The spinless Salpeter equation for two quarks of mass 0.5 GeV in a Cornell potential with a softened coupling

In the continuum in three dimensions (ħ = c = 1, r in GeV⁻¹), H = 2√(p² + 0.25) + V(r), with V = −0.6(1 − e^(−4r))/r + 0.16r. Bound the lowest level E for ℓ = 0, 1 and 3. Gaps are relative to the kinetic energy, without the rest mass.

Bounds are rounded outwards (lower ones down, upper ones up). Gaps and other percentages come from the printed numbers.

Two local substitutes for the root give lower bounds. One is Herbst's inequality, which in the sector ℓ is |p| ≥ C/r with C = 2Γ(ℓ/2 + 1)²/Γ(ℓ/2 + ½)². It's applied after √(p² + 0.25) ≥ s|p| + 0.5√(1 − s²) for any s in [0, 1]. The other uses that the square root is operator monotone: for any φ(r), 0.25 + p² ≥ M = 0.25 + φ′ + (2ℓ + 2)φ/r − φ², so H ≥ V + 2√M if M ≥ 0. From above, the root lies below each tangent (0.25 + p² + μ²)/(2μ), which gives a Schrödinger operator, and Ritz's method can take it exactly in momentum space. All bounds are proved in interval arithmetic. Brackets show the gap to the best bound on the other side.

For ℓ = 0, where the kinetic energy is about 0.440 (uncertified):
- With C = 2/π and s = 0.69, V + 1.38C/r ≥ 0.4243, with its minimum at r ≈ 1.4, and the mass adds about 0.7238, so E ≥ 1.148 (87%).
- φ = 0.5r/(0.2 + r) gives M = 0.25 + 1.5/(0.2 + r) − 0.5r/(0.2 + r)² − 0.25r²/(0.2 + r)² and E ≥ 1.455 (18%), tightest at r ≈ 2.4.
- φ = 0.361r/(0.2 + r) + 0.062r e^(−0.1r) gives M = 0.25 + 0.186e^(−0.1r) − 0.0062r e^(−0.1r) − 0.003844r²e^(−0.2r) + 1.083/(0.2 + r) − 0.044764r²e^(−0.1r)/(0.2 + r) − 0.361r/(0.2 + r)² − 0.130321r²/(0.2 + r)² and E ≥ 1.504 (6.5%), tightest at r ≈ 0.65 and 2.0.
- The best φ solves a Klein–Gordon problem: a validated node count shows 0.25 + p² ≥ max(1.519 − V, 0)²/4, so E ≥ 1.519 (3.1%).
- The nonrelativistic tangent μ = 0.5 adds 1 to the level of p²/0.5 + V, at most 0.6393, so E ≤ 1.640 (28%).
- The tangent μ = 0.71 adds about 1.0621 to the level of p²/0.71 + V, at most 0.5116, so E ≤ 1.574 (13%).
- The radial function e^(−0.58r) has ⟨V⟩ = 67064/804315 ≈ 0.0834 and ⟨p²⟩ = 0.3364, so Jensen's inequality would put its kinetic term below 1.5316. Its momentum density, ∝ p²/(p² + 0.3364)⁴, gives about 1.4543, so E ≤ 1.538 (4.3%).
- Polynomials of 4, 6 and 8 terms times e^(−1.2r) give E ≤ 1.53288, 1.53246 and 1.53246 (1.2 s).
So 1.519 ≤ E ≤ 1.53246, a gap of 3.1%. The last Ritz step gained under 0.1% of that.

For ℓ = 1, where the kinetic energy is about 0.511 (uncertified):
- With C = π/2 and s = 0.71, V + 1.42C/r ≥ 1.0215, with its minimum at r ≈ 3.2, and the mass adds about 0.7042, so E ≥ 1.725 (51%).
- φ = 0.5r/(0.2 + r) gives M = 0.25 + 2.5/(0.2 + r) − 0.5r/(0.2 + r)² − 0.25r²/(0.2 + r)² and E ≥ 1.903 (16%), tightest at r ≈ 3.5.
- φ = 0.254r/(0.2 + r) + 8.2r/(100 + r²) gives M = 0.25 + 1.27/(0.2 + r) − 0.254r/(0.2 + r)² − 0.064516r²/(0.2 + r)² + 41/(100 + r²) − 4.1656r²/((0.2 + r)(100 + r²)) − 83.64r²/(100 + r²)² and E ≥ 1.9778 (1.8%), tightest at r ≈ 4.2.
- The best φ gives E ≥ 1.9812 (1.1%).
- The nonrelativistic tangent μ = 0.5 adds 1 to the level of p²/0.5 + V, at most 1.11164, so E ≤ 2.1117 (26%).
- The tangent μ = 0.75 adds about 1.08333 to the level of p²/0.75 + V, at most 0.93263, so E ≤ 2.0160 (6.8%).
- The radial function r e^(−0.61r) has ⟨V⟩ ≈ 0.47328 and ⟨p²⟩ = 0.3721, so Jensen's inequality would put its kinetic term below 1.57747. Its momentum density, ∝ p⁴/(p² + 0.3721)⁶, gives about 1.52399, so E ≤ 1.9973 (3.2%).
- Polynomials of 4, 6 and 8 terms times r e^(−1.2r) give E ≤ 1.987414, 1.986796 and 1.986794 (1.3 s).
So 1.9812 ≤ E ≤ 1.986794, a gap of 1.1%. The last Ritz step gained under 0.1% of that.

For ℓ = 3, where the kinetic energy is about 0.703 (uncertified):
- With C = 9π/8 and s = 0.79, V + 1.58C/r ≥ 1.786, with its minimum at r ≈ 5.6, and the mass adds about 0.6131, so E ≥ 2.399 (27%).
- φ = 17/(20 + r) gives M = 0.25 + 136/(r(20 + r)) − 306/(20 + r)² and E ≥ 2.496 (14%), tightest at r ≈ 6.0.
- φ = 23/(20 + r) − 0.8r e^(−0.5r) gives M = 0.25 + 184/(r(20 + r)) − 7.2e^(−0.5r) + 0.4r e^(−0.5r) − 552/(20 + r)² + 36.8r e^(−0.5r)/(20 + r) − 0.64r²e^(−r) and E ≥ 2.574 (2.4%), tightest at r ≈ 3.3 and 7.1.
- The best φ gives E ≥ 2.5878 (0.45%).
- The nonrelativistic tangent μ = 0.5 adds 1 to the level of p²/0.5 + V, at most 1.79218, so E ≤ 2.7922 (29%).
- The tangent μ = 0.85 adds about 1.14412 to the level of p²/0.85 + V, at most 1.47148, so E ≤ 2.6156 (4.0%).
- The radial function r³ e^(−0.72r) has ⟨V⟩ ≈ 0.89200 and ⟨p²⟩ = 0.5184, so Jensen's inequality would put its kinetic term below 1.75317. Its momentum density, ∝ p⁸/(p² + 0.5184)¹⁰, gives about 1.71051, so E ≤ 2.6026 (2.1%).
- Polynomials of 4, 6 and 8 terms times r³ e^(−r) give E ≤ 2.590990, 2.590947 and 2.590947 (1.4 s).
So 2.5878 ≤ E ≤ 2.590947, a gap of 0.45%. The last Ritz step gained under 0.1% of that.

The step from ℓ = 0 to ℓ = 1 is therefore between 0.448 and 0.468 GeV.